How a potential on C2 polarizes the rest of 2-borylphenol

2-Borylphenol, C₆H₇BO, is the planar ring C(OH)–C(BH₂)–CH–CH–CH–CH, numbered 1 to 6 in that order, with O7 on C1 and B8 on C2. The ring atoms lie on a circle in the yz plane, with z pointing from its centre to C1 and numbers increasing from +z towards +y, and outside bonds are radial (120° angles within substituents, O–H turned towards the next ring atom). It has C1–C2 = 1.44, C2–C3 = 1.42, C3–C4 = 1.39, C4–C5 = 1.40, C5–C6 = 1.39, C6–C1 = 1.40, C1–O7 = 1.33, C2–B8 = 1.53, O–H = 0.97, B–H = 1.19 and C–H = 1.09 Å. Ĥ is the Coulomb Hamiltonian of 8 π electrons (48 more are frozen) in 8 orbitals: π₁² π₂² π₃² π₄² of Hartree–Fock (RHF) in cc-pVDZ, and the 4 virtual π combinations closest to the STO-3G space. Its rounded integrals define a finite-basis problem, not the continuum one. Energies are in Eh, with totals counted from E(RHF) = −330.844 Eh. The Fock levels are π₁ −0.596 (66% on O7), π₂ −0.481 (22% on C4), π₃ −0.350 (29% on C2), π₄ −0.313 (32% on C4), π₅ 0.148 (46% on B8), π₆ 0.247 (28% on C1), π₇ 0.308 (39% on B8) and π₈ 0.474 (21% on C2). Percentages are uncertified weights of orbitals on atoms and, below, of vectors in excitations i → a of the RHF determinant (only the largest are listed).

ψ is the lowest of 1764 ¹A′ states (in Cs), with energy E₀. Let O_b be the number of π electrons on atom b, in Löwdin-orthogonalized projections of the valence STO-3G functions. Adding −εO_a to Ĥ, where a is C2, changes ⟨O_b⟩ by εR_b to first order. Bound R_b, first when b is C4. Bounds are rounded outwards. Widths are taken from the printed bounds; other table entries, intermediate steps and diagnostics use unrounded values.

As an exception, the self-response's ratio to the uncoupled one comes from the printed numbers. Its range is rounded outwards.

R_b = 2⟨f|K⁻¹|g⟩, where K = Ĥ − E₀, and f and g are the parts of O_aψ and O_bψ orthogonal to ψ. An untimed diagonalization, then verified, supplies ψ and the gap in K ⪰ Δ for each symmetry in which f has a part:
symmetry | states | lowest state | Δ | f consists of | ‖f‖ | ‖g‖ | ⟨f, g⟩
¹A′ | 1763 | 57% π₄ → π₅ | 0.217 | 23% π₃ → π₈ and 19% π₃ → π₇ | 0.6308 | 0.6095 | 0.0077

For any x and y, with residuals r = f − Kx and s = g − Ky, J = ⟨f, y⟩ + ⟨x, s⟩ is off by ⟨r|K⁻¹|s⟩. As ‖2K⁻¹ − 1/Δ‖ ≤ 1/Δ, R_b lies in 2J + (⟨r, s⟩ ± ‖r‖‖s‖)/Δ (Barnsley–Robinson). With x = y = 0 this is (0.007734 ± 0.6308×0.6095)/0.217 ≈ [−1.74, 1.81]. Taking x = f/ω, with f's mean excitation energy ω = 0.538, and y likewise, gives 0.0653 + (0.008515 ± 0.1556×0.1418)/0.217 ≈ [0.00, 0.21]. Later rows make J stationary in larger spaces: the span of O_cψ over all atoms c, or excitations of the determinant. Widths are relative to the uncertified R_b = 0.104.
x and y | dimension | ms | 2J | centre shift | ± | R_b | relative width | R_a
x = y = 0 | 0 | 20 | 0 | 0.036 | 1.772 | [−1.74, 1.81] | 3410% | [0.00, 3.67]
x ∝ f, y ∝ g | 1 | 28 | 0.065 | 0.039 | 0.102 | [0.00, 0.21] | 202% | [1.47, 1.71]
span of all O_cψ | 7 | 26 | 0.066 | 0.049 | 0.093 | [0.02, 0.21] | 183% | [1.49, 1.71]
singles | 16 | 43 | 0.113 | −0.043 | 0.627 | [−0.56, 0.70] | 1210% | [1.29, 2.63]
up to doubles | 152 | 41 | 0.104 | 0.001 | 0.442 | [−0.34, 0.55] | 856% | [1.40, 2.38]
up to triples | 568 | 48 | 0.1036 | −0.0007 | 0.0366 | [0.066, 0.140] | 71% | [1.56, 1.67]
up to quadruples | 1194 | 96 | 0.1041 | −0.0003 | 0.0104 | [0.093, 0.115] | 21% | [1.574, 1.600]
up to quintuples | 1610 | 150 | 0.104015 | 0.000074 | 0.00022 | [0.10386, 0.10431] | 0.43% | [1.5765, 1.5779]

2J is no bound off the diagonal: it is too high in the row 'singles' and too low in 'x ∝ f, y ∝ g'. The 7 vectors made from the correlated ψ give an interval 4.7 times narrower than the 152 excitations of the determinant.

For all atoms, beside the uncertified sum over uncoupled RHF orbitals:
b | bonds from C2 | ⟨f, g⟩ | uncoupled | x ∝ f, y ∝ g | span of all O_cψ | up to quintuples | first of all the trial spaces to fix the sign
C2 | 0 | 0.3979 | 1.368 | [1.47, 1.71] | [1.49, 1.71] | [1.5765, 1.5779] | x ∝ f, y ∝ g
C1 | 1 | −0.1385 | −0.426 | [−0.72, −0.45] | [−0.71, −0.48] | [−0.5837, −0.5824] | x ∝ f, y ∝ g
C3 | 1 | −0.1476 | −0.474 | [−0.72, −0.48] | [−0.71, −0.49] | [−0.58542, −0.58479] | x ∝ f, y ∝ g
B8 | 1 | −0.0888 | −0.182 | [−0.37, −0.19] | [−0.32, −0.19] | [−0.2556, −0.2539] | x ∝ f, y ∝ g
C4 | 2 | 0.0077 | 0.011 | [0.00, 0.21] | [0.02, 0.21] | [0.10386, 0.10431] | span of all O_cψ
C6 | 2 | 0.0071 | 0.007 | [−0.03, 0.19] | [−0.01, 0.19] | [0.07796, 0.07851] | up to triples
O7 | 2 | −0.0137 | −0.064 | [−0.16, −0.02] | [−0.15, −0.04] | [−0.0995, −0.0983] | x ∝ f, y ∝ g
C5 | 3 | −0.0242 | −0.239 | [−0.35, −0.12] | [−0.36, −0.15] | [−0.23799, −0.23747] | x ∝ f, y ∝ g

Alternation of the sign with the number of bonds provably fails at O7. By the best bounds on R_a, the self-response is 1.15 to 1.16 times the uncoupled one.